A quantum dot of twelve unit cubes in two layers

Layer 1:
· · · A ·
B C D E ·
F G H I J

Layer 2:
· · · · ·
· · · · ·
· · K L ·

Layers are stacked along z, with x to the right and y up the page. Bound the lowest eigenvalue λ of the continuum −∇² in the union of A to L, with ψ = 0 on its surface. Where is the coarse lower bound's slack?

Bounds are rounded outwards (lower ones down, upper ones up). Gaps come from the printed bounds.

Enlarging the dot lowers λ, so the enclosing 5×3×2 box gives λ ≥ π²(1/25 + 1/9 + 1/4) ≥ 3.958. The ball of the same volume 12, with a radius just under 1.4203, lies lower too (Faber–Krahn), so λ ≥ π²/1.4203² ≥ 4.892. Along a wall-to-wall chord of length ℓ, the kinetic energy is at least π²/ℓ² per unit probability. Summed over the axis-parallel chords through a point, 1/ℓ² is 1/25 + 1/9 + 1/4 = 361/900 in I; 1/25 + 1/4 + 1/4 = 27/50 in H; 1/16 + 1/9 + 1 = 169/144 in E; 1/25 + 1/4 + 1 = 129/100 in F and G; 1/16 + 1/4 + 1 = 21/16 in B, C and D; 1/4 + 1/4 + 1 = 3/2 in K and L; and no less in A and J. So λ ≥ 361π²/900 ≥ 3.958.

A plane section, which costs at least its own lowest level (certified separately), can replace two of the chords. Each cube then pays for its section and for the chord normal to it.

normal | sections and their lower bounds | a cheapest cube | λ ≥
x | AEIL 9.35; DHK 9.58; BF, CG 12.33; J 19.73 | I: 9.35 + π²/25 | 9.74
y | FGHIJKL 4.48; BCDE 10.48; A 19.73 | I: 4.48 + π²/9 | 5.57
z | ABCDEFGHIJ 3.01; KL 12.33 | H: 3.01 + π²/4 | 5.47

The inscribed 4×2×1 box BCDEFGHI gives λ ≤ 21π²/16 ≤ 12.96. A better trial state mixes the normalized ground states of four boxes, each extended by zero: u₁ on BCDEFGHI (4×2×1, level 12.96), u₂ on HIKL (2×1×2, level 14.81), u₃ on FGHIJ (5×1×1, level 20.14) and u₄ on AEI (1×3×1, level 20.84). Where they overlap, (∫uᵢuⱼ, ∫∇uᵢ·∇uⱼ) is (0.216, 1.21) for u₁u₂; (0.559, 7.10) for u₁u₃; (0.194, 2.26) for u₁u₄; (0.443, 5.63) for u₂u₃; (0.129, 0.779) for u₂u₄; (0.164, 1.85) for u₃u₄. These are rounded to the safe side, and ψ = 10u₁ + 6u₂ − u₃ + u₄ has ∫ψ² ≥ 152.524 and ∫|∇ψ|² ≤ 1856.628, so λ ≤ 12.18.

Hersch's method gives each shared face its own number p, and adds p∫ψ² over that face to the energy on one side and −p∫ψ² on the other, which changes nothing in total. Each cube then separates into intervals with these Robin coefficients at their ends (∞ at walls), and λ is at least the lowest cube's level. The table gives each interval's two coefficients and its ground state, with rounded constants and coordinates measured within the cube, and adds up the exact levels, each rounded down.

cube | x ends: ground state | y | z | level ≥
A | (∞, ∞): sin(πx) | (−3, ∞): sinh(2.98(1−y)) | (∞, ∞): sin(πz) | 9.86 − 8.91 + 9.86 = 10.81
B | (∞, −1.6): sinh(1.43x) | (0.1, ∞): sin(1.63(1−y)) | (∞, ∞): sin(πz) | −2.04 + 2.66 + 9.86 = 10.48
C | (1.6, −1.1): sinh(1.04x + 0.78) | (−0.4, ∞): sin(1.26(1−y)) | (∞, ∞): sin(πz) | −1.10 + 1.59 + 9.86 = 10.35
D | (1.1, 0): cos(0.890(1−x)) | (−1.1, ∞): sinh(0.553(1−y)) | (∞, ∞): sin(πz) | 0.79 − 0.31 + 9.86 = 10.34
E | (0, ∞): cos(πx/2) | (−1.4, 3): sinh(1.33(1−y) + 0.47) | (∞, ∞): sin(πz) | 2.46 − 1.76 + 9.86 = 10.56
F | (∞, −1.5): sinh(1.29x) | (∞, −0.1): sin(1.50y) | (∞, ∞): sin(πz) | −1.66 + 2.26 + 9.86 = 10.46
G | (1.5, −1.6): cosh(1.60x + 1.7) | (∞, 0.4): sin(1.79y) | (∞, ∞): sin(πz) | −2.58 + 3.20 + 9.86 = 10.48
H | (1.6, 0.1): cos(1.07x − 0.98) | (∞, 1.1): sin(2.06y) | (∞, 1.7): sin(2.22z) | 1.15 + 4.24 + 4.94 = 10.33
I | (−0.1, 3): sin(1.12(1−x) + 0.36) | (∞, 1.4): sin(2.15y) | (∞, 1.4): sin(2.15z) | 1.26 + 4.61 + 4.61 = 10.48
J | (−3, ∞): sinh(2.98(1−x)) | (∞, ∞): sin(πy) | (∞, ∞): sin(πz) | −8.91 + 9.86 + 9.86 = 10.81
K | (∞, 0.3): sin(1.74x) | (∞, ∞): sin(πy) | (−1.7, ∞): sinh(1.55(1−z)) | 3.03 + 9.86 − 2.42 = 10.47
L | (−0.3, ∞): sin(1.35(1−x)) | (∞, ∞): sin(πy) | (−1.4, ∞): sinh(1.14(1−z)) | 1.82 + 9.86 − 1.31 = 10.37

Hence λ ≥ 10.33, set by H, which beats the planes' 9.74. Subdividing tightens this. Each row below uses the optimal p on its grid for the lower bound, and Rayleigh–Ritz with piecewise triquadratic functions for the upper one. Graded parts grow as 1:3:5 from both ends.

parts per side | numbers p | functions | lower | upper | gap/upper | time
1 | 15 | 31 | 10.43 | 11.52 | 9.5% | 10 ms
2 equal | 204 | 471 | 10.67 | 11.34 | 5.9% | 40 ms
4 equal | 1968 | 4879 | 10.93 | 11.25 | 2.8% | 0.5 s
4 graded | 1968 | 4879 | 11.01 | 11.24 | 2.0% | 0.6 s
6 graded | 7020 | 17831 | 11.10 | 11.22 | 1.1% | 4.1 s

With undivided cubes, the best p makes all 12 levels equal, and their Lagrange multipliers act as probabilities. On the best trial state the 12 inequalities have a total slack of 11.22 − 10.43 ≈ 0.79. The shares, uncertified, are:

cube | multiplier | trial probability | slack
H | 31.8% | 33.9% | 46.3%
I | 22.9% | 23.2% | 30.5%
D | 13.4% | 13.5% | 4.9%
E | 8.2% | 7.6% | 4.8%
K | 8.6% | 6.9% | 6.6%
L | 7.3% | 5.9% | 3.6%
G | 3.9% | 4.6% | 2.0%
C | 2.8% | 3.4% | 0.2%
J | 0.7% | 0.4% | 0.9%
the other three together | 0.4% | 0.6% | 0.2%